A Landau-level droplet of ten spin-polarized fermions at L = 87 with Gaussian repulsion: bounds from smaller clusters

Ten spin-polarized fermions in the plane are restricted to one Landau level, with orbitals of angular momentum 0, 1, 2, … and total angular momentum L = 87, which leaves 22,367 states. A pair of relative angular momentum m (odd) has the energy V_m = (9/10)^m, as for a Gaussian potential in the lowest level. Bound the least interaction energy E.

Bounds are rounded outwards (lower ones down, upper ones up), the certificate's constant down, and the first term of each S(x) up. Gaps come from the printed numbers.

The energy is Σ V_m n_m, where n_m ≥ 0 is the mean number of pairs with that m, so conditions on the n_m bound it from below. The m of the 45 pairs sum to 10/2 times the part of L that isn't in the centre of mass, so Σ m n_m ≤ 10·87/2 = 435, a mean m ≤ 29/3. The optimum, on the convex hull of V_m, is n₉ = 30 and n₁₁ = 15, with V₉ ≈ 0.3874 and V₁₁ ≈ 0.3138, so E ≥ 30·0.3874 + 15·0.3138 → 16.32.

The guiding-centre structure factor at wave number √x is a mean square. Averaged over directions, that says S(x) = 5 exp(x/2) + Σ n_m L_m(x) ≥ 0, with Laguerre's L_m. With the first term rounded up, that optimum has S(0.4) ≈ 6.11 + 30·(−0.492) + 15·(−0.445) ≈ −15.3. Imposing it at 19 points up to x = 5 gives 19.71, at n₁ ≈ 8.69, n₃ ≈ 1.59, n₅ ≈ 6.80, n₉ ≈ 2.86, n₁₁ ≈ 5.99, n₁₅ ≈ 14.20 and n₁₇ ≈ 4.88 (rounded afterwards). The rounded certificate is V_m ≥ 0.7577 − 0.0293 m + 0.259 L_m(0.3) + 0.0016 L_m(1.5) + 0.00587 L_m(2) + 0.000991 L_m(4) + 0.0000606 L_m(5) for m = 1, 3, …, 87, so E ≥ 45·0.7577 − 0.0293·435 − 0.259·5.81 − 0.0016·10.59 − 0.00587·13.6 − 0.000991·36.95 − 0.0000606·60.92 ≥ 19.70. The unrounded certificate, which isn't printed, proves the stronger 19.71.

Clusters give another bound. Let e_k(M) be the least energy of k particles with angular momentum M. Any k of the ten have the same energy per pair as the whole, and a mean internal M ≤ 87(k − 1)/9, so the lower convex hull of e_k over all M ≤ 87 bounds that energy. Only M near the mean are listed, but the hull also takes in the others, bounded by diagonalization or by the hull for k − 1.
k = 3, mean M ≤ 58/3: for M = 15 to 24, e₃ ≥ 1.3897, 1.3897, 1.3093, 1.1914, 1.1914, 1.1313, 1.0214, 1.0214, 0.9774, 0.8757. The hull rests on M = 18 and 21, so E ≥ (45/3)·[(5/9)·1.1914 + (4/9)·1.0214] ≥ 16.73.
k = 4, mean M ≤ 29: for M = 24 to 34, e₄ ≥ 2.8208, 2.7197, 2.5977, 2.5977, 2.5064, 2.4156, 2.3004, 2.3004, 2.2299, 2.1493, 2.0403. The hull rests on M = 26 and 30, so E ≥ (45/6)·[(1/4)·2.5977 + (3/4)·2.3004] ≥ 17.81.

From above, the best single configuration, in the orbitals 4, 5, 6, 7, 8, 9, 10, 11, 13, 14, has n₁, n₃, …, n₁₅ ≈ 7.70, 4.63, 4.13, 3.85, 4.23, 4.28, 4.19, 3.77 and, from all its unrounded n_m, E ≤ 20.49. Diagonalization gives 6.72, 4.75, 4.25, 4.91, 4.55, 4.29, 3.71, 3.22 and E ≤ 20.17.
bound | largest matrix | E ≥ | gap/20.17 | time
pairs | 1 | 16.32 | 19% | –
pairs and S(x) | 1 | 19.71 | 2.3% | 0.2 s
k = 3 | 48 | 16.73 | 17% | 20 ms
k = 4 | 511 | 17.81 | 12% | 0.3 s

For L = 84 to 89, the best of these methods, rerun at each L, put E in [20.15, 20.59], [20.00, 20.36], [19.86, 20.33], [19.71, 20.17], [19.56, 19.99], [19.42, 19.81].